Relaxation rate of a birth–death process with inflow

A count n = 0, 1, 2, … rises by one at rate b(n) = 12 (inflow) and falls by one at rate d(n) = 0.1n(n − 1) + 8 min(n, 2) (pairwise competition + service). Bound the generator's gap Δ, with no cut-off on n.

Bounds are rounded outwards (lower ones down, upper ones up), and the constant B in Hardy's inequality is rounded up. Percentages come from the printed bounds.

For any observable f, the differences f(n+1) − f(n) decay under a tridiagonal matrix whose row n is −d(n), a(n) = b(n) + d(n+1), −b(n+1). Constants drop out, so its lowest level is Δ. A positive trial vector with successive ratios v(n) gives Chen's Barta-type bound Δ ≥ inf κ(n), κ = a(n) − d(n)/v(n−1) − b(n+1)v(n).
With v = 1, κ = 0.2n for n ≥ 2, and runs 8, 8.2, 0.4, 0.6, 0.8, 1, …. Its least value is at n = 2, so Δ ≥ 2/5.
With v = 7/6, κ = (n² + 13n + 20)/70 for n ≥ 2, and runs 6, 257/35, 5/7, 34/35, 44/35, 11/7, …. Its least value is at n = 2, so Δ ≥ 5/7.

From π(n+1)/π(n) = b(n)/d(n+1), the equilibrium π runs 0.170, 0.255, 0.189, 0.137, 0.095, 0.064, 0.040, 0.024, 0.013, 0.0069, 0.0033, …, with median 2. Hardy's inequality gives Δ ≥ 1/(4B), where B is the largest product of a tail's probability and the resistance Σ1/(πb) between it and the median. From the unrounded π, the largest on each side are 0.1702 × 0.8161 for n ≤ 0 and 0.1534 × 1.924 for n ≥ 5. So Δ ≥ 1/(4 × 0.296) ≥ 0.844.

To force κ ≥ x, take p(n) = b(n+1)v(n) from the pivots p(n) = a(n) − x − b(n)d(n)/p(n−1):
n | b | d | a | p at x = 2.26, rounded down | at 2.27, up
0 | 12 | 0 | 20 | 17.74 | 17.73
1 | 12 | 8 | 28.2 | 20.528 | 20.516
2 | 12 | 16.2 | 28.6 | 16.87 | 16.855
3 | 12 | 16.6 | 29.2 | 15.132 | 15.112
4 | 12 | 17.2 | 30 | 14.1 | 14.072
5 | 12 | 18 | 31 | 13.42 | 13.381
6 | 12 | 19 | 32.2 | 12.95 | 12.891
7 | 12 | 20.2 | 33.6 | 12.621 | 12.527
8 | 12 | 21.6 | 35.2 | 12.402 | 12.239
9 | 12 | 23.2 | 37 | 12.292 | 11.984
10 | 12 | 25 | 39 | 12.333 | 11.697
11 | 12 | 27 | 41.2 | 12.669 | 11.231
12 | 12 | 29.2 | 43.6 | – | 10.131
13 | 12 | 31.6 | 46.2 | – | 6.5004
14 | 12 | 34.2 | 49 | – | −16.404
As p(11) ≥ b(12), continue with v = 1. Then κ(12 + j) − 2.26 ≥ 0.2j + 0.14 ≥ 0, so Δ ≥ 2.26. The pivot −16.404 shows that a finite block has a level at or below 2.27, so Δ ≤ 2.27.

The same two tests, with x optimized:
pivots kept | tail v | Δ ≥ | Δ ≤ | width over the best upper bound | seconds
3 | 7/6 | 0.971 | 9.24 | 365% | 0.02
5 | 11/9 | 1.60 | 4.85 | 143% | 0.02
8 | 11/10 | 2.199 | 2.83 | 28% | 0.03
11 | 51/50 | 2.2617 | 2.353 | 4.0% | 0.02
14 | 1 | 2.26557 | 2.2725 | 0.31% | 0.02
16 | 1 | 2.26582 | 2.26661 | 0.035% | 0.02
19 | 1 | 2.26586 | 2.26588 | <0.001% | 0.02

So 2.26586 ≤ Δ ≤ 2.26588, a width of under 0.001% of the upper bound. Hardy reaches 37% of that bound, and v = 7/6 reaches 32%. The test function n has ⟨b⟩/Var n ≈ 12.0/4.37, about 1.21 times that bound (uncertified).